Pairing of 34 active neutrons in orbits of a spherical Nilsson potential: quasi-spin bounds

Above a frozen core, the model keeps six levels (0h9/2, 2p3/2, 0i13/2, 1f5/2, 2p1/2, 1g9/2) at ε = 0, 1.3, 1.4, 2.1, 2.8, 6.1 MeV, with room for Ω = 5, 2, 7, 3, 1, 5 time-reversed pairs. All 34 neutrons are paired (seniority 0). With p_j pairs in level j, and S₊ = Σ S_j₊ creating a pair in any state,
H = 2.6 p₂ + 2.8 p₃ + 4.2 p₄ + 5.6 p₅ + 12.2 p₆ − G S₊S₋, G = 0.25 MeV.
Bound the lowest energy E in this sector.

Bounds are rounded outwards (lower ones down, upper ones up), and the terms that go into them to the safe side. Gaps come from the printed numbers, unless stated otherwise.

The levels are quasi-spins 5/2, 1, 7/2, 3/2, 1/2, 5/2, with S_j₊S_j₋ = p_j(Ω_j − p_j + 1). The Fermi sea p = (5, 2, 7, 3, 0, 0) gives E ≤ 37.4 − 0.25·(5·1 + 2·1 + 7·1 + 3·1) = 33.15. The total quasi-spin is ≤ 23/2, so its Casimir gives S₊S₋ ≤ 17·7 = 119 and E ≥ 37.4 − 0.25·119 = 7.65. The state φ that attains 119 fills each level to 17/23, and has energy (17/23)·104 − 29.75 ≤ 47.12.

Pair vibrations (RPA). Close the lowest five levels, with 18 pairs and energy 43. Let b = S_j₋/√Ω_j above and S_j₊/√Ω_j below. Then b†b is at most the number of excitations and [b, b†] ≤ 1, so Bogoliubov's sum of squares for true bosons, if stable, still bounds H from below. Give the bosons the coupling 0.22, and bound the other 0.03 of G by the Casimir. The modes solve
5/z + 2/(z − 2.6) + 7/(z − 2.8) + 3/(z − 4.2) + 1/(z − 5.6) + 5/(12.2 − z) = 1/0.22.
At z = 8.515 the left side is at most 0.58720 + 0.33813 + 1.22485 + 0.69525 + 0.34306 + 1.35686 < 1/0.22, so this chemical potential is stable, and the roots below that are ≤ 0.543, 2.642, 3.721, 5.304 and 8.515. Their shifts from the closed levels give the zero-point energy, and the missing pair counts at the chemical potential, so E ≥ 43 − 8.515 − (0.543 − 0) − (2.642 − 2.6) − (3.721 − 2.8) − (5.304 − 4.2) − (8.515 − 5.6) − 0.03·119 ≥ 25.39.

Barta. No off-diagonal element of H is positive, so E is at least the least local energy Hψ/ψ of any ψ > 0. With the amplitude Π x_j^p_j on each placement of the 17 pairs, Hψ/ψ = Σ 2ε_j p_j − G[17 + (Σ p_j/x_j)(Σ (Ω_j − p_j) x_j)]. For x = 1, 0.809, 0.794, 0.61, 0.402, 0.161, the five lowest of the 264 fillings p and the highest are
(0, 1, 7, 3, 1, 5): 101.4 − 0.25·(17 + 48.514·5.809) ≥ 26.69
(0, 2, 6, 3, 1, 5): 101.2 − 0.25·(17 + 48.491·5.794) ≥ 26.71
(5, 0, 3, 3, 1, 5): 87.6 − 0.25·(17 + 47.24·4.794) ≥ 26.73
(5, 1, 2, 3, 1, 5): 87.4 − 0.25·(17 + 47.217·4.779) ≥ 26.73
(5, 2, 1, 3, 1, 5): 87.2 − 0.25·(17 + 47.194·4.764) ≥ 26.74
(2, 2, 7, 3, 0, 3): 74 − 0.25·(17 + 36.84·3.724) ≥ 35.45
So E ≥ 26.69.

Cauchy–Schwarz. Here the hole ordering S₊S₋ = S₋S₊ + 11 does better. With weights w = 0.13, 0.07, 0.25, 0.14, 0.06, 0.35 of sum 1, S₋S₊ ≤ Σ S_j₋S_j₊/w_j, so H ≥ Σ f_j(p_j) − 2.75 with convex f_j:
f₁ = −(0.25/0.13)(p + 1)(5 − p), increments −5.77, −1.92, 1.92, 5.77, 9.62
f₂ = 2.6 p − (0.25/0.07)(p + 1)(2 − p), increments 2.60, 9.74
f₃ = 2.8 p − (0.25/0.25)(p + 1)(7 − p), increments −2.20, −0.20, 1.80, 3.80, 5.80, 7.80, 9.80
f₄ = 4.2 p − (0.25/0.14)(p + 1)(3 − p), increments 2.41, 5.99, 9.56
f₅ = 5.6 p − (0.25/0.06)(p + 1)(1 − p), increments 9.77
f₆ = 12.2 p − (0.25/0.35)(p + 1)(5 − p), increments 10.06, 11.49, 12.91, 14.34, 15.77
The 17 smallest increments end at 9.77 (next: 9.80) and give p = (5, 2, 6, 3, 1, 0), so E ≥ 0 + 5.2 + 9.8 + 12.6 + 5.6 − 3.572 − 2.75 ≥ 26.87.

Two-level pieces. Write H as a sum of five pieces, each with one step of the spectrum and a share of G, so that E is at least the sum of their minima. With q pairs above level k, a piece is tridiagonal in q, for two quasi-spins that Perron–Frobenius makes maximal.
k | piece | quasi-spins | q | lowest ≥
1 | 2.6 q − 0.00025 S₊S₋ | 5/2, 9 | 12 to 17 | 31.177
2 | 0.2 q − 0.00025 S₊S₋ | 7/2, 8 | 10 to 16 | 1.980
3 | 1.4 q − 0.03075 S₊S₋ | 7, 9/2 | 3 to 9 | 2.796
4 | 1.4 q − 0.044 S₊S₋ | 17/2, 3 | 0 to 6 | −1.238
5 | 6.6 q − 0.17475 S₊S₋ | 9, 5/2 | 0 to 5 | −7.517
Piece 1 has diagonal (31.17775, 33.7785, 36.38025, 38.983, 41.58675, 44.1915) and off-diagonal −0.00025·(√390, √560, √540, √384, √170). Shifted by −31.177, its pivots are 0.000750, 2.57, 5.20, 7.81, 10.4, 13 > 0.
Piece 2 has diagonal (1.98075, 2.1805, 2.38125, 2.583, 2.78575, 2.9895, 3.19425) and off-diagonal −0.00025·(√462, √720, √780, √672, √450, √192). Shifted by −1.980, its pivots are 0.000750, 0.162, 0.401, 0.603, 0.806, 1.01, 1.2 > 0.
Piece 5 has diagonal (−5.9415, −2.66175, 1.317, 5.99475, 11.3715, 17.44725) and off-diagonal −0.17475·(√170, √384, √540, √560, √390). Shifted by 7.517, its pivots are 1.58, 1.56, 1.32, 0.999, 1.78, 18 > 0.
Summing all five, E ≥ 27.19.

The projected BCS state (S₁₊ + 0.71 S₂₊ + 0.69 S₃₊ + 0.53 S₄₊ + 0.37 S₅₊ + 0.074 S₆₊)¹⁷|0⟩/17! has a squared norm of about 0.000284, the t¹⁷ coefficient of (1 + t)⁵ (1 + 0.5041 t)² (1 + 0.4761 t)⁷ (1 + 0.2809 t)³ (1 + 0.1369 t) (1 + 0.005476 t)⁵. It has ⟨p⟩ ≈ 4.82, 1.86, 6.49, 2.64, 0.768, 0.420 and, from unrounded values, Σ 2ε_j⟨p_j⟩ ≤ 43.5163 and ⟨S₊S₋⟩ ≥ 56.2557, so E ≤ 43.5163 − 0.25·56.2557 ≤ 29.453. Barta's least and greatest local energies Hψ/ψ for a converged ψ > 0 (264 components, 30 ms) give 29.390 ≤ E ≤ 29.391, with ⟨p⟩ ≈ 4.83, 1.86, 6.49, 2.64, 0.760, 0.427. That upper bound is a gain of 3.759 MeV on the sea, of which this projected state misses 1.6%.

The column G = 0.25 gives the gap from each lower bound above to 29.391, as a share of that gain. The other two use their own gains, and retuned, unrounded bounds.
method | G = 0.0625 | G = 0.25 | G = 1 | time
Casimir | 7893% | 578% | 53% | <1 ms
bosons | 10% | 106% | 26% | 0.2 s
Barta | 300% | 72% | 2.0% | 70 ms
Cauchy–Schwarz | 673% | 67% | 31% | 50 ms
two-level pieces | 774% | 59% | 2.4% | 0.1 s